Random pinning in a harmonic body-centred cubic lattice: the zero-point energy

Atoms of mass 1 on the infinite body-centred cubic lattice have one displacement x each. A site has 8 neighbours. A bond costs ½K(x_i − x_j)², with K = 1, and each site has a tether ½x². Independently, with probability 1/2, each tether has its stiffness multiplied by 9.
Bound the quantum ground-state energy per atom, e, with ħ = 1.

Bounds and ranges, including those in percent, are rounded outwards (lower ends down, upper ends up). Gaps and other percentages come from the printed bounds.

Let ξ = 1 or 9 be the factor on a tether's stiffness, so that ξ_k = ⟨ξᵏ⟩ = 5, 41, 365, 3281. With D the force-constant matrix in mass-weighted coordinates, e = ½ tr √D per atom. This is 1.478806 to 1.478807 if every ξ = 1, and 2.054195 to 2.054196 if every ξ = 9. It is jointly concave in the ξ's and, as a trace norm, jointly convex in their square roots. By Jensen's inequality, the uniform crystal with ξ = 5 gives e ≤ 1.7916, and that with ξ = 4 = ⟨√ξ⟩² gives e ≥ 1.7191. Raising one ξ lowers D^(−1/2), and with it the slope of e in any other, so e is also concave in the probability. Two pure domains thus give e ≥ 1/2 × 1.478806 + 1/2 × 2.054195 ≥ 1.7665.

At most μ₀ = 1 mode per atom can have ω > 0. The moments μ_k = tr Dᵏ per atom are sums over closed walks on the atoms. Staying has the weight (8 + ξ)/m, and stepping along a bond −K/m. Using one tether j times brings a factor ξ_j:
μ₁ = 8 + ξ₁ = 13
μ₂ = 72 + 16ξ₁ + ξ₂ = 193
μ₃ = 704 + 216ξ₁ + 24ξ₂ + ξ₃ = 3133
μ₄ = 7384 + 2816ξ₁ + 416ξ₂ + 16ξ₁² + 32ξ₃ + ξ₄ = 53881

Now 2e sums ω over the modes, and μ_k sums ω²ᵏ. By Hölder's inequality, e ≤ ½√(μ₀μ₁) ≤ 1.8028 and e ≥ ½√(μ₁³/μ₂) ≥ 1.6869. Polynomials that are nonnegative for ω ≥ 0 and have no odd power beyond ω, summed over the modes, do better:
(ω − 3)²(ω − 4)²(ω² + 14ω + 61) = ω⁶ − 62ω⁴ + 2245ω² − 8232ω + 8784 ≥ 0, so 16464e ≤ 8784μ₀ + 2245μ₁ − 62μ₂ + μ₃, or e ≤ 1.7697.
ω(ω − 3)²(ω − 4)²(61ω³ + 854ω² + 4309ω + 8232) = 61ω⁸ − 3194ω⁶ + 64621ω⁴ − 762480ω² + 1185408ω ≥ 0, so 2370816e ≥ 762480μ₁ − 64621μ₂ + 3194μ₃ − 61μ₄, or e ≥ 1.7548.

Such polynomials with n double roots need the moments up to μ_2n, and the best roots are Gauss nodes. The moments are exact, from an expansion in the fluctuations of ξ with the listed number of terms.
n | μ_2n/μ_(2n−1) | terms | e ≥ | e ≤ | gap/upper bound | seconds from n − 1 to n
2 | 17.2 | 52 | 1.7601 | 1.7693 | 0.52% | 0.004
3 | 18.3 | 232 | 1.76636 | 1.76799 | 0.092% | 0.008
4 | 19.0 | 1004 | 1.767540 | 1.767803 | 0.015% | 0.01
5 | 19.5 | 4260 | 1.767730 | 1.767784 | 0.0031% | 0.04
6 | 20.0 | 17786 | 1.767770 | 1.767781 | 0.00062% | 0.2
7 | 20.3 | 73460 | 1.767777 | 1.767781 | 0.00023% | 0.9
In all, 1.767777 ≤ e ≤ 1.767781.

The random mixture lies 0.072% to 0.073% above two pure domains. At other probabilities, with n = 8:
probability | μ₁ | μ₂ | e ≥ | e ≤ | excess over domains
0.1 | 9.8 | 109.8 | 1.536851 | 1.536859 | 0.032% to 0.034%
0.25 | 11 | 141 | 1.623671 | 1.623675 | 0.062% to 0.063%
0.75 | 15 | 245 | 1.911259 | 1.911260 | 0.047% to 0.048%
0.9 | 16.2 | 276.2 | 1.997082 | 1.997083 | 0.021% to 0.022%